A donor in a flat parabolic dot and a perpendicular magnetic field

The confinement has ω_x = 0.5 and ω_y = 2, and B = 1 lies along z. In effective atomic units and without spin, H = ½(p + A)² + 0.125x² + 2y² − 1/r, with A = (−0.8y, 0.2x). Enclose E, the lowest level with even parity under (x, y) → (−x, −y), in the 2D continuum.

Bounds, including intermediate ones, are rounded outwards (lower ones down, upper ones up). Gaps and percentages come from the printed numbers.

Expanded, H = H₀ − 1/r with H₀ = ½p² + 0.145x² + 2.32y² + 0.2x p_y − 0.8y p_x. Its normal modes have Ω⁴ − 5.25Ω² + 1 = 0, or Ω = 0.4449 and 2.248. So its spectrum in the sector starts at E₀ ≈ 1.346.

By the diamagnetic inequality, 0.46(p + A)² − 1/r ≥ −2/0.92. The rest of H is at least 0.355, so E ≥ −1.819. Giving 0.425p² to the attraction puts its level n = 1/2 at −2/0.85. Then H₀ − 0.425p² has Ω⁴ − 1.0595Ω² + 0.000196 = 0, or Ω = 0.01360 and 1.029, so it's at least 0.521. Together, E ≥ −1.832. From above, the trial function e^(−λr) with n, m = 1/2, 0 has ⟨H⟩ = 0.5λ² − 2λ + 1.84875/λ², and λ = 2.3 gives E ≤ −1.605.

To prove E ≥ ε, show that H − ε has no negative eigenvalue. For a share t of the kinetic energy, write H − ε = [t(p² + λ²)/2 − 1/r] + W. The bracket is diagonal in the Sturmians, which are Coulomb functions with the common exponent λ and ⟨1/r⟩ = 1. Its entries are tλn − 1, with n = radial nodes + |m| + ½, so only the first few are negative. If W ≥ 0, then W ≥ WP(PWP)⁻¹PW for any projector P (Aronszajn), and with P on a few Sturmians that leaves a finite matrix. For one function φ, with w = ⟨s, Wφ⟩ on each Sturmian s, the determinant changes sign, so that one negative eigenvalue is lifted, if ⟨φ, Wφ⟩ + Σw²/(tλn − 1) < 0. Sturmians left out of a table have w = 0.

Take t = 0.75, λ = 2.5 and ε = −1.679. Then H₀ − 0.375p² has Ω⁴ − 1.5525Ω² + 0.0169 = 0, or Ω = 0.104705 and 1.24159, so it's at least 0.67314. That is at least ε + tλ²/2 = 0.66475, so W ≥ 0. For the single Sturmian φ with n, m = 1/2, 0,
  Wφ = [0.3125/r − 1.446 + 0.145x² + 2.32y² + 0.2x p_y − 0.8y p_x]φ.
The table has each operator's element between s and φ at λ = 1. By scaling, w is their sum with the weights −1.446/2.5 = −0.5784, 0.145/2.5³ = 0.00928, 2.32/2.5³ = 0.14848, 0.2/2.5 = 0.08 and −0.8/2.5 = −0.32, plus 0.3125 for s = φ.
s (n, m) | overlap | x² | y² | x p_y | y p_x | w | tλn − 1 | w²/(tλn − 1)
1/2, 0 | 1/2 | 3/8 | 3/8 | 0 | 0 | 0.08246 | −0.0625 | −0.1088
3/2, 0 | −1/2 | −9/8 | −9/8 | 0 | 0 | 0.1117 | 1.8125 | 0.006884
5/2, 0 | 0 | 9/8 | 9/8 | 0 | 0 | 0.1775 | 3.6875 | 0.008544
5/2, 2 | 0 | 5√6/16 | −5√6/16 | √6/8 | √6/8 | −0.1800 | 3.6875 | 0.008786
5/2, −2 | 0 | 5√6/16 | −5√6/16 | −√6/8 | −√6/8 | −0.03307 | 3.6875 | 3.0e-4
7/2, 0 | 0 | −3/8 | −3/8 | 0 | 0 | −0.05916 | 5.5625 | 6.3e-4
7/2, 2 | 0 | −√30/16 | √30/16 | 0 | 0 | 0.04765 | 5.5625 | 4.1e-4
7/2, −2 | 0 | −√30/16 | √30/16 | 0 | 0 | 0.04765 | 5.5625 | 4.1e-4
The last column and ⟨φ, Wφ⟩ = 0.08246 add up to −3.8e-4 < 0. That lifts the bracket's only negative entry, so E ≥ −1.679.

Now P takes all Sturmians with n ≤ N. The upper bound is Rayleigh–Ritz's in the same shells, with its own λ, and both are checked in interval arithmetic.
N | functions | λ | t | lower | upper | gap/binding | seconds, given λ
1/2 | 1 | 2.7 | 0.67 | −1.6738 | −1.605 | 0.023 | 0.02
3/2 | 2 | 2.4 | 0.792 | −1.6694 | −1.631 | 0.013 | 0.03
5/2 | 5 | 2.8 | 0.633 | −1.66578 | −1.6616 | 0.0014 | 0.05
9/2 | 13 | 2.8 | 0.6328 | −1.66497 | −1.66461 | 1.2e-4 | 0.06
13/2 | 25 | 4 | 0.3443 | −1.664816 | −1.664785 | 1.0e-5 | 0.07
19/2 | 50 | 4 | 0.3443 | −1.66479736 | −1.66479670 | 2.2e-7 | 0.09
With E₀ ≈ 1.346291202, the binding energy obeys 3.01108790 ≤ E₀ − E ≤ 3.01108857, and relative gaps use its lower end. The earlier lower bounds fall short of the best upper one by 5.1% (diamagnetic inequality), 5.6% (shared kinetic energy) and 0.47% (one-function projection). For a host like CdTe (mass 0.1, permittivity 10) the energy unit is 27.2 meV, so this level lies about 81.9 meV below E₀ at 23.5 T.

Perturbation theory from −2 adds 0.4622 at first order, and −0.2359 (|m| = 0) and −0.1150 (|m| = 2) at second order. Its total, −1.889, is below the best lower bound by 7.4% of the binding energy.

Keeping only the lowest angular momenta, at N = 13/2 and the same λ, with t searched afresh:
max abs(m) | its weight in ψ at N = 19/2 (uncertified) | lower | upper
0 | 0.9958 | −1.6730 | −1.638
2 | 0.0041 | −1.66504 | −1.66409
4 | 7.2e-5 | −1.664824 | −1.664761

The best Ritz function's moments (uncertified), with the first trial's in brackets, are ⟨1/r⟩ ≈ 4.45 (4.60), ⟨x²⟩ ≈ 0.148 (0.142), ⟨y²⟩ ≈ 0.115 (0.142) and ⟨L_z⟩ ≈ 0.00765 (0).

Other levels, bounded the same way:
sector | level | lower | upper | level − E ≥ | ≤
odd m | 1 | 0.9193 | 0.9194 | 2.5840 | 2.5842

Varying a factor on the confining frequencies:
factor | E₀ | binding at least | at most
0.3 | 0.625 | 2.5483 | 2.5484
0.7 | 1.008 | 2.8073 | 2.8074
1 | 1.346 | 3.0110 | 3.0111
1.4 | 1.820 | 3.2673 | 3.2675